Two electrons around a nucleus of mass 5 in two dimensions, odd under reflection: for which nuclear charges is there provably no bound state?

Electrons 1 and 2 move in a plane around a nucleus of mass 5, particle 3, whose charge Z > 0 need not be whole. Masses are in units of the electron's. The distances of 1 and 2 from the nucleus are a and b, and from each other u. ∇ acts on the coordinates of all three, each scaled by the square root of its mass, and the centre of mass is at rest. E is the bottom of the spectrum for states with orbital angular momentum 0 whose spatial wave function is odd under y → −y. In units of 1/Z bohr and Z² hartree, with λ = 1/Z,
  H = −∇²/2 + V, with V = −1/a − 1/b + λ/u.
With electron 2 in its lowest p orbital (this symmetry rules out an s orbital) and electron 1 far away, the energy is E₀ = −5/27, so E ≤ E₀. The task is to prove that E = E₀, so that nothing lies below this threshold, for as small a λ as possible, and without a basis set. A bisection with variational calculations finds E < E₀ up to λ = 1.02 (computed), so no proof can reach that.

The configurations are |a − b| ≤ u ≤ a + b. The cosines of the triangle's angles at 1, 2 and 3 are c₁ = (a² + u² − b²)/(2au), c₂ = (b² + u² − a²)/(2bu) and c = (a² + b² − u²)/(2ab). The Cartesian coordinates x₁, y₁, x₂, y₂ are measured from 3. If E < E₀, the lowest state is unique and has no nodes beyond those that its symmetry forces, so it is χ times a function of a, b and u that is symmetric in a and b, where χ = x₁y₂ − y₁x₂. As ∇²χ = 0, ∇²(χf) = χΔf, where Δf = ∇²f + 2∇χ·∇f/χ. Then
  |∇a|² = 6/5, |∇b|² = 6/5, |∇u|² = 2, ∇a·∇b = c/5, ∇a·∇u = c₁, ∇b·∇u = c₂, Δa = 18/(5a), Δb = 18/(5b), Δu = 6/u.

The local energy of φ = χ exp(−S₀ − S) is
  W = Hφ/φ = V + Δ(S₀ + S)/2 − |∇(S₀ + S)|²/2.
For any state ψ of this form, integration by parts gives ⟨ψ|H − W|ψ⟩ = ∫|∇ψ − ψ∇φ/φ|²/2 ≥ 0, so E ≥ inf W (Barta's inequality), and φ need not be normalizable. Here S must be finite inside the region. It may have cusps, but no kink across a surface, which would add a delta function to W. There is nothing to spare far away, so as a → ∞, φ must decay in b exactly as the orbital does, as exp(−5b/9). So fix S₀ = 5ab/(9(a + b)), which does that for either electron, and allow only terms in S that do not disturb it. Write
  u(W − E₀) = M + λ,
where M does not depend on λ. Then E = E₀ whenever λ ≥ −inf M. M is concave in the coefficients of S, so optimizing them is a convex problem with one constraint for each configuration, and only a few constraints are active. Adding a multiple of f to S changes M at the rate u(Δf/2 − ∇(S₀ + S)·∇f). It can raise the best bound by at most its coefficient times the sum of these rates, weighted by the active constraints' Lagrange multipliers. Limits are for ε → 0⁺. Where M diverges, the constraint is that its leading coefficient is not negative, and the rates are those of that coefficient. The rates use the printed coefficients. Multipliers and optimized values are only computed. The multipliers add up to 1, apart from those where M diverges, and negligible ones are left out. “Proved” means that M ≥ the bound, with its denominators cleared, was verified rigorously for all configurations by Bernstein subdivision. Proved bounds on M are rounded down, and the final limit on Z is rounded to the safe side.

With S = 0,
  M = −u/a − u/b + 5u/27 + u(9a⁴ + 4a³b + 4ab³ − abu² + 9b⁴)/(9ab(a + b)³) − 5u(6a⁴ + a³b + ab³ − abu² + 6b⁴)/(162(a + b)⁴).
Start with S = α ln(5 + a + b).
With α = 2, M ≥ −1.96 is proved, which covers λ ≥ 1.96.
At the optimum, the active constraint is:
  (1) a = 1/ε + 2.31, b = 2.31, u = 1/ε (particle 1 far away, in line on the same side of 3): M → α/693 − 88/45, multiplier 1

Each new term comes from a scan of simple ones, whose constants, like that in the starting S, are sized from a computed bound state of a related system. Every candidate in turn is added, with all the coefficients roughly optimized, and one is picked by how much it narrows the gap to λ = 1.02, with a penalty for a long Δf. The other candidates shown are sampled afterwards, favouring those that gain, but leaving out any that beat it or nearly tie. Pairs of the candidates shown are tried too, though some may be skipped. A pair is kept only if it looks clearly better than those tried that include the term picked and have no tiny coefficient. The search also tries dropping a term that it added earlier, or changing any constant in it. These tries are reported only when they are adopted.

Round 1. About 70 candidates are tried for a term βf, including these:
  f = ln(20 + u), Δf = 6/(u(20 + u)) − 2/(20 + u)².
  f = ab/(30 + a + b)³, Δf = 18a/(5b(30 + a + b)³) + 18b/(5a(30 + a + b)³) + 2c/(5(30 + a + b)³) − 6a(15 + c)/(5(30 + a + b)⁴) − 6b(15 + c)/(5(30 + a + b)⁴) + 24ab(6 + c)/(5(30 + a + b)⁵).
  f = ab(a² + b² − u²)/(3 + a + b)³.
  f = (a² + b² − u²)/(30 + a + b)³.
  f = abu/(10 + a + b)³.
  f = ln(200 + a² + b²), Δf = 4(4800 + 17a² + 17b² + u²)/(5(200 + a² + b²)²).
With all the coefficients optimized again:
  f | rate at (1) | best β | bound
  ln(20 + u) | 0.56 | 0.61 | −1.67
  ab/(30 + a + b)³ | 0 | no gain (meaning under about 1% of what is left to gain)
  ab(a² + b² − u²)/(3 + a + b)³ | −0.16 | −0.17 | −1.92
  (a² + b² − u²)/(30 + a + b)³ | 0 | no gain
  abu/(10 + a + b)³ | 0.11 | 1.4 | −1.84
  ln(200 + a² + b²) | −0.22 | −1.4 | −1.71
Keep ln(20 + u), so that S = α ln(5 + a + b) + β ln(20 + u).
With β = 0.6 and α = 3, M ≥ −1.67 is proved, which covers λ ≥ 1.67.
At the optimum, the active constraints are:
  (1) a = 1/ε + 2.7, b = 2.7, u = 1/ε + 4 (particle 1 far away, 119° apart as seen from 3): M → 13α/243 − 65β/243 − 5/3, multiplier 0.68
  (2) a = 1/ε + 2.7, b = 2.7, u = 1/ε (particle 1 far away, in line on the same side of 3): M → −α/9 + 5β/9 − 5/3, multiplier 0.32

Round 2. About 70 candidates are tried for a term γf, including these:
  f = 1/(20 + u), Δf = 4/(20 + u)³ − 6/(u(20 + u)²).
  f = a²b²/(10 + a + b)³, Δf = 48a²/(5(10 + a + b)³) + 48b²/(5(10 + a + b)³) + 8abc/(5(10 + a + b)³) − 6a²b(21 + 2c)/(5(10 + a + b)⁴) − 6ab²(21 + 2c)/(5(10 + a + b)⁴) + 24a²b²(6 + c)/(5(10 + a + b)⁵).
  f = 1/(5 + u), Δf = 4/(5 + u)³ − 6/(u(5 + u)²).
  f = a²b²/(a + b)³, Δf = 48a²/(5(a + b)³) + 48b²/(5(a + b)³) + 8abc/(5(a + b)³) − 6a²b(21 + 2c)/(5(a + b)⁴) − 6ab²(21 + 2c)/(5(a + b)⁴) + 24a²b²(6 + c)/(5(a + b)⁵).
With all the coefficients optimized again:
  f | rates at (1), (2) | weighted sum | best γ | bound
  1/(20 + u) | 0, 0 | 0 | no gain
  a²b²/(10 + a + b)³ | 1.2, 1.2 | 1.2 | 0.27 | −1.55
  1/(5 + u) | 0, 0 | 0 | no gain
  a²b²/(a + b)³ | 1.2, 1.2 | 1.2 | 0.087 | −1.58
Keep a²b²/(10 + a + b)³, so that S = α ln(5 + a + b) + β ln(20 + u) + γa²b²/(10 + a + b)³.
With γ = 0.3, β = 0.4 and α = 2.8, M ≥ −1.57 is proved, which covers λ ≥ 1.57.
At the optimum, the active constraints are:
  (1) a = 6.45, b = 2.65, u = 9.1 (in line on opposite sides of 3): multiplier 0.79
  (2) a = 1/ε + 3.72, b = 3.72, u = 1/ε (particle 1 far away, in line on the same side of 3): M → −82α/279 + 5β/9 − 4γ/25 − 41/45, multiplier 0.18
  (3) a = 1/ε + 3.64, b = 3.64, u = 1/ε (particle 1 far away, in line on the same side of 3): M → −232α/819 + 5β/9 − 4γ/75 − 131/135, multiplier 0.03

Round 3. About 70 candidates are tried for a term δf, including these:
  f = u/(3 + a + b)², Δf = 6/(u(3 + a + b)²) − 4(c₁ + c₂)/(3 + a + b)³ − 36u/(5a(3 + a + b)³) − 36u/(5b(3 + a + b)³) + 12u(6 + c)/(5(3 + a + b)⁴).
  f = abu/(3 + a + b)³.
  f = a²b²/(a + b)³.
  f = (a² + b² − u²)/(3 + a + b)².
  f = a²b²/(30 + a + b)³, Δf = 48a²/(5(30 + a + b)³) + 48b²/(5(30 + a + b)³) + 8abc/(5(30 + a + b)³) − 6a²b(21 + 2c)/(5(30 + a + b)⁴) − 6ab²(21 + 2c)/(5(30 + a + b)⁴) + 24a²b²(6 + c)/(5(30 + a + b)⁵).
  f = (a² + b² − u²)/(3 + a + b)³.
  f = 1/(20 + a + b + u), Δf = −18/(5a(20 + a + b + u)²) − 18/(5b(20 + a + b + u)²) − 6/(u(20 + a + b + u)²) + 4(11 + c + 5c₁ + 5c₂)/(5(20 + a + b + u)³).
With all the coefficients optimized again:
  f | rates at (1), (2), (3) | weighted sum | best δ | bound
  u/(3 + a + b)² | −0.043, 0, 0 | −0.034 | −3.7 | −1.46
  abu/(3 + a + b)³ | −0.075, −0.18, −0.17 | −0.097 | −2.8 | −1.38
  a²b²/(a + b)³ | 0.0069, −0.16, −0.053 | −0.025 | no gain
  (a² + b² − u²)/(3 + a + b)² | 0.78, −1.3, −1.3 | 0.34 | 0.35 | −1.47
  a²b²/(30 + a + b)³ | 0.0082, −0.16, −0.053 | −0.024 | −0.63 | −1.55
  (a² + b² − u²)/(3 + a + b)³ | 0.068, 0, 0 | 0.054 | 2.8 | −1.45
  1/(20 + a + b + u) | 0.0028, 0, 0 | 0.0022 | 37 | −1.50
Keep abu/(3 + a + b)³, so that S = α ln(5 + a + b) + β ln(20 + u) + γa²b²/(10 + a + b)³ + δabu/(3 + a + b)³.
With δ = −3, γ = 0.55, β = 0.6 and α = 3.3, M ≥ −1.38 is proved, which covers λ ≥ 1.38.
At the optimum, the active constraints are:
  (1) a = 19.64, b = 2.24, u = 19.44 (82° apart as seen from 3): multiplier 0.998
  (2) a = 1/ε + 100, b = 100, u = 1/ε (particle 1 far away, in line on the same side of 3): M → −3419α/4500 + 5β/9 − 1928γ/15 − 973δ/1500 + 1901/27, multiplier 0.002

Round 4. Try other constants in the term a²b²/(10 + a + b)³, written as a²b²/(k + a + b)³:
  k = 2: −1.32
  k = 5: −1.30
  k = 30: −1.52
  k = 50: −1.57
Keep k = 5, so that S = α ln(5 + a + b) + β ln(20 + u) + γa²b²/(5 + a + b)³ + δabu/(3 + a + b)³.
With δ = −3.1, γ = 0.55, β = 0.5 and α = 3.1, M ≥ −1.31 is proved, which covers λ ≥ 1.31.
At the optimum, the active constraints are:
  (1) a = 17.63, b = 2.53, u = 17.12 (74° apart as seen from 3): multiplier 0.77
  (2) a = 3.6, b = 3.6, u = 7.2 (in line on opposite sides of 3): multiplier 0.23
  (3) a = 1/ε² + 1/ε, b = 1/ε, u = 1/ε² (both far away, in line on the same side of 3): εM → 20/27 − 4γ/3, multiplier 0.15
  (4) a = 1/ε + ε, b = ε, u = 1/ε (particle 2 at 3, particle 1 far away, in line on the same side of 3): εM → 9α/5 + 9δ/5, multiplier 0.021

Round 5. About 70 candidates are tried for a term ηf, including these:
  f = ab/(10 + a + b)², Δf = 18a/(5b(10 + a + b)²) + 18b/(5a(10 + a + b)²) + 2c/(5(10 + a + b)²) − 4a(15 + c)/(5(10 + a + b)³) − 4b(15 + c)/(5(10 + a + b)³) + 12ab(6 + c)/(5(10 + a + b)⁴).
  f = a³b³/(a + b)⁵, Δf = 18a³b/(a + b)⁵ + 18ab³/(a + b)⁵ + 18a²b²c/(5(a + b)⁵) − 6a³b²(9 + c)/(a + b)⁶ − 6a²b³(9 + c)/(a + b)⁶ + 12a³b³(6 + c)/(a + b)⁷.
  f = u²/(30 + a + b)², Δf = 16/(30 + a + b)² − 36u²/(5a(30 + a + b)³) − 36u²/(5b(30 + a + b)³) − 8u(c₁ + c₂)/(30 + a + b)³ + 12u²(6 + c)/(5(30 + a + b)⁴).
  f = ab/((30 + a + b)(a + b)).
  f = 1/(10 + a + b), Δf = −18/(5a(10 + a + b)²) − 18/(5b(10 + a + b)²) + 4(6 + c)/(5(10 + a + b)³).
  f = 1/(3 + a + b), Δf = −18/(5a(3 + a + b)²) − 18/(5b(3 + a + b)²) + 4(6 + c)/(5(3 + a + b)³).
  f = ln(2 + u), Δf = 6/(u(2 + u)) − 2/(2 + u)².
With all the coefficients optimized again:
  f | rates at (1), (2), (3), (4) | weighted sum | best η | bound
  ab/(10 + a + b)² | −0.0085, −0.0080, 0, 1.8 | 0.029 | 3.3 | −1.238
  a³b³/(a + b)⁵ | 0.14, −0.11, 0, 0 | 0.083 | 0.11 | −1.293
  u²/(30 + a + b)² | 0.039, −0.027, 0, −3.6 | −0.052 | −0.19 | −1.292
  ab/((30 + a + b)(a + b)) | −0.0079, −0.013, 0, 1.8 | 0.029 | 3.2 | −1.246
  1/(10 + a + b) | 0.0026, −0.0023, 0, 0 | 0.0015 | 35 | −1.268
  1/(3 + a + b) | 0.0051, −0.0011, 0, 0 | 0.0037 | 3.4 | −1.286
  ln(2 + u) | 0.041, −0.38, 0, 0 | −0.056 | −0.69 | −1.277
Keep ab/(10 + a + b)², so that S = α ln(5 + a + b) + β ln(20 + u) + γa²b²/(5 + a + b)³ + δabu/(3 + a + b)³ + ηab/(10 + a + b)².
With η = 3, δ = −5.3, γ = 0.55, β = 0.6 and α = 2.71, M ≥ −1.25 is proved, which covers λ ≥ 1.25.
At the optimum, the active constraints are:
  (1) a = 16.86, b = 2.66, u = 16.26 (73° apart as seen from 3): multiplier 0.43
  (2) a = 19.09, b = 2.79, u = 17.9 (61° apart as seen from 3): multiplier 0.38
  (3) a = 15.17, b = 1.27, u = 16.44 (in line on opposite sides of 3): multiplier 0.15
  (4) a = 1/ε + 9.5, b = 9.5, u = 1/ε + 19 (particle 1 far away, in line on opposite sides of 3): M → −313α/855 − 5β/9 − 118γ/15 − 136δ/285 − 136η/285 + 91/27, multiplier 0.04

Round 6. About 55 candidates are tried for a term ζf, including these:
  f = (a − b)²/(2 + u)², Δf = 36(a − b)/(5a(2 + u)²) − 36(a − b)/(5b(2 + u)²) + 4(6 − c)/(5(2 + u)²) − 12(a − b)²/(u(2 + u)³) + 8(a − b)(c₂ − c₁)/(2 + u)³ + 12(a − b)²/(2 + u)⁴.
  f = ln(50 + (a − b)²), Δf = 36(a − b)/(5a(50 + (a − b)²)) − 36(a − b)/(5b(50 + (a − b)²)) + 4(6 − c)/(5(50 + (a − b)²)) + 8(a − b)²(c − 6)/(5(50 + (a − b)²)²).
  f = u/(30 + a + b), Δf = 6/(u(30 + a + b)) − 2(c₁ + c₂)/(30 + a + b)² − 18u/(5a(30 + a + b)²) − 18u/(5b(30 + a + b)²) + 4u(6 + c)/(5(30 + a + b)³).
  f = (a − b)²/(5 + u)², Δf = 36(a − b)/(5a(5 + u)²) − 36(a − b)/(5b(5 + u)²) + 4(6 − c)/(5(5 + u)²) − 12(a − b)²/(u(5 + u)³) + 8(a − b)(c₂ − c₁)/(5 + u)³ + 12(a − b)²/(5 + u)⁴.
  f = (a − b)²/((3 + a + b)(3 + u)).
With all the coefficients optimized again:
  f | rates at (1), (2), (3), (4) | weighted sum | best ζ | bound
  (a − b)²/(2 + u)² | −0.19, −0.35, −0.18, 2.3 | −0.15 | −0.19 | −1.223
  ln(50 + (a − b)²) | −0.30, −0.26, −1.5, 1.2 | −0.40 | −0.12 | −1.210
  u/(30 + a + b) | 0.050, 0.10, −0.30, −0.19 | 0.0069 | 0.92 | −1.235
  (a − b)²/(5 + u)² | −0.14, −0.25, −0.22, 2.3 | −0.096 | −0.33 | −1.222
  (a − b)²/((3 + a + b)(3 + u)) | −0.035, −0.069, −0.79, 2.1 | −0.076 | −0.29 | −1.225
Keep ln(50 + (a − b)²), so that S = α ln(5 + a + b) + β ln(20 + u) + γa²b²/(5 + a + b)³ + δabu/(3 + a + b)³ + ηab/(10 + a + b)² + ζ ln(50 + (a − b)²).
With ζ = −0.1, η = 3.7, δ = −6.2, γ = 0.52, β = 0.74 and α = 2.82, M ≥ −1.217 is proved, which covers λ ≥ 1.217.
The search went further, but those steps are left out, as each gained little or was not proved.

In all, S = 2.82 ln(5 + a + b) + 0.74 ln(20 + u) + 0.52a²b²/(5 + a + b)³ − 6.2abu/(3 + a + b)³ + 3.7ab/(10 + a + b)² − 0.1 ln(50 + (a − b)²)
proves that no such state lies below the threshold if Z ≤ 0.821.